Bound states of a tree with eight attractive vertices and one lead

The wires are AB, BC, CD, CE, CF, DG, FH, GI, IJ, IK, JL, JM of length 1. A half-infinite lead starts at J. A continuous ψ has the energy ∫ψ′² + Σαψ(vertex)², with α = −2 at E, F, J and L; α = −1 at B, I, K and M; α = 0 at A and C; α = 1 at D, G and H. Count the levels λ = −κ² below the continuum, and bound them.

Bounds on λ and κ are rounded outwards (lower ones down, upper ones up), and for the supersolution κ coth κℓ is rounded down and κ/sinh κℓ up. Percentages and factors come from the printed bounds, and are rounded up.

For given vertex values, named after the vertices, the least energy is approached with ψ linear on the wires and nearly constant on the leads:

A² + B² + 4C² + 3D² − E² + 3G² + 2H² + 2I² + J² − L² − 2AB − 2BC − 2CD − 2CE − 2CF − 2DG − 2FH − 2GI − 2IJ − 2IK − 2JL − 2JM
= (A − B)² − (E + C)² + 2(H − F/2)² − (1/2)(F + 2C)² − (L + J)² + 7(C − B/7 − D/7)² − (1/7)(B + D)² + 3(D − G/3)² + (8/3)(G − 3I/8)² + (13/8)(I − 8J/13 − 8K/13)² − (8/13)(K + J)² + 2(J − M/2)² − (1/2)M².

With six negative squares, there are exactly six negative levels.

Cutting every wire at its midpoint lowers all levels, and forcing ψ = 0 at a vertex's neighbours raises the lowest. Either way, each attractive vertex is left at the centre of a star, whose κ solves one equation.

vertex | cut star | pinned star
B | κ[2 tanh(κ/2)] = 1, κ ≤ 1.044 | unbound: Σ1/ℓ = 2 ≥ 1
E, L | κ[tanh(κ/2)] = 2, κ ≤ 2.4 | κ[coth(κ)] = 2, κ ≥ 1.91
F | κ[2 tanh(κ/2)] = 2, κ ≤ 1.544 | unbound: Σ1/ℓ = 2 ≥ 2
I | κ[3 tanh(κ/2)] = 1, κ ≤ 0.84 | unbound: Σ1/ℓ = 3 ≥ 1
J | κ[1 + 3 tanh(κ/2)] = 2, κ ≤ 0.889 | unbound: Σ1/ℓ = 3 ≥ 2
K, M | κ[tanh(κ/2)] = 1, κ ≤ 1.544 | unbound: Σ1/ℓ = 1 ≥ 1

So −5.76 ≤ λ₁ ≤ −3.64.

For given vertex values, the least energy plus κ²∫ψ² is a quadratic form. Its matrix Q has the diagonal α + κ×(leads) + Σκ coth κℓ and the off-diagonals −κ/sinh κℓ. At κ = 1.98, (κ coth κℓ, κ/sinh κℓ) is (2.056, 0.558) for ℓ = 1. Rounded down and applied to (1, 1, 1, 1, 10, 1, 1, 1, 1, 5, 1, 50, 3), Q gives

A: 2.056×1 − 0.558×1 = 1.498
B: 3.112×1 − 0.558×(1 + 1) = 1.996
C: 8.224×1 − 0.558×(1 + 1 + 10 + 1) = 0.97
D: 5.112×1 − 0.558×(1 + 1) = 3.996
E: 0.056×10 − 0.558×1 = 0.002
F: 2.112×1 − 0.558×(1 + 1) = 0.996
G: 5.112×1 − 0.558×(1 + 1) = 3.996
H: 3.056×1 − 0.558×1 = 2.498
I: 5.168×1 − 0.558×(1 + 5 + 1) = 1.262
J: 6.148×5 − 0.558×(1 + 50 + 3) = 0.608
K: 1.056×1 − 0.558×1 = 0.498
L: 0.056×50 − 0.558×5 = 0.01
M: 1.056×3 − 0.558×5 = 0.378

Such a positive vector with no negative row (a supersolution) makes Q positive semidefinite, so λ₁ ≥ −3.9204. In general Q has one negative pivot for each level below −κ². Take the pivots from A to M.

At κ = 1.977 they are 2.05, 2.96, 8.11, 5.07, 0.016, 1.97, 5.05, 2.90, 5.10, 6.08, 0.993, 0.0030, 0.128, and at 1.976 the negative one is M's −0.29, so −3.9086 ≤ λ₁ ≤ −3.9045.
At κ = 1.962 they are 2.04, 2.93, 8.06, 5.04, 0.0015, 0.992, 4.99, 2.72, 5.06, 6.02, 0.978, −0.012, 1.23, and at 1.961 the negative ones are F's −0.80 and L's −0.012, so −3.8495 ≤ λ₂ ≤ −3.8455.
At κ = 1.002 they are 1.31, 1.08, 4.59, 3.47, −0.851, 0.496, 3.42, 0.854, 2.73, 2.68, 0.023, −1.26, 0.0019, and at 1.001 the negative ones are E's −0.85, L's −1.3 and M's −0.0037, so −1.0041 ≤ λ₃ ≤ −1.0020.
At κ = 0.889 they are 1.25, 0.883, 4.13, 3.31, −0.948, 0.344, 3.27, 0.0013, 1.97, 2.25, −0.211, −0.982, 0.073, and at 0.888 the negative ones are E's −0.95, H's −0.0091, K's −0.086 and L's −0.94, so −0.7904 ≤ λ₄ ≤ −0.7885.
At κ = 0.802 they are 1.21, 0.739, 3.73, 3.19, −1.03, 0.232, 3.15, −1.30, 2.36, 2.08, −0.194, −1.07, 0.00070, and at 0.801 the negative ones are E's −1.0, H's −1.3, K's −0.20, L's −1.1 and M's −0.00023, so −0.6433 ≤ λ₅ ≤ −0.6416.
At κ = 0.323 they are 1.03, 0.135, −3.00, 3.39, −0.674, 0.487, 2.76, 0.025, 1.38, 0.728, −1.34, −1.63, −0.358, and at 0.322 the negative ones are C's −3.0, E's −0.68, H's −0.011, K's −0.46, L's −1.6 and M's −0.36, so −0.10433 ≤ λ₆ ≤ −0.10368.

Against those upper bounds, κ² of the deepest cut stars overstates the binding energies by at most 48%, 50%, a factor of 2.4, a factor of 3.1, a factor of 3.8 and a factor of 11, and the supersolution, with κ set just above the numerical ground state's, overstates the first by at most 0.41%.

With R the inverse of the zero-energy form's matrix, changing one α by −1/Rᵥᵥ makes that form singular, and a level passes through zero.

vertex | α | Rᵥᵥ | the count becomes
A | 0 | −45/8 | 5 for α ≥ 8/45 ≈ 0.178
B | −1 | −53/8 | 5 for α ≥ −45/53 ≈ −0.849
C | 0 | 0 | 6 for every α
D | 1 | 3/8 | 7 for α < −5/3
E | −2 | −1 | 5 for α ≥ −1
F | −2 | −2 | 5 for α ≥ −3/2
G | 1 | 3/8 | 7 for α < −5/3
H | 1 | 0 | 6 for every α
I | −1 | 0 | 6 for every α
J | −2 | 0 | 6 for every α
K | −1 | −13/8 | 5 for α ≥ −5/13 ≈ −0.385
L | −2 | −1 | 5 for α ≥ −1
M | −1 | −2 | 5 for α ≥ −1/2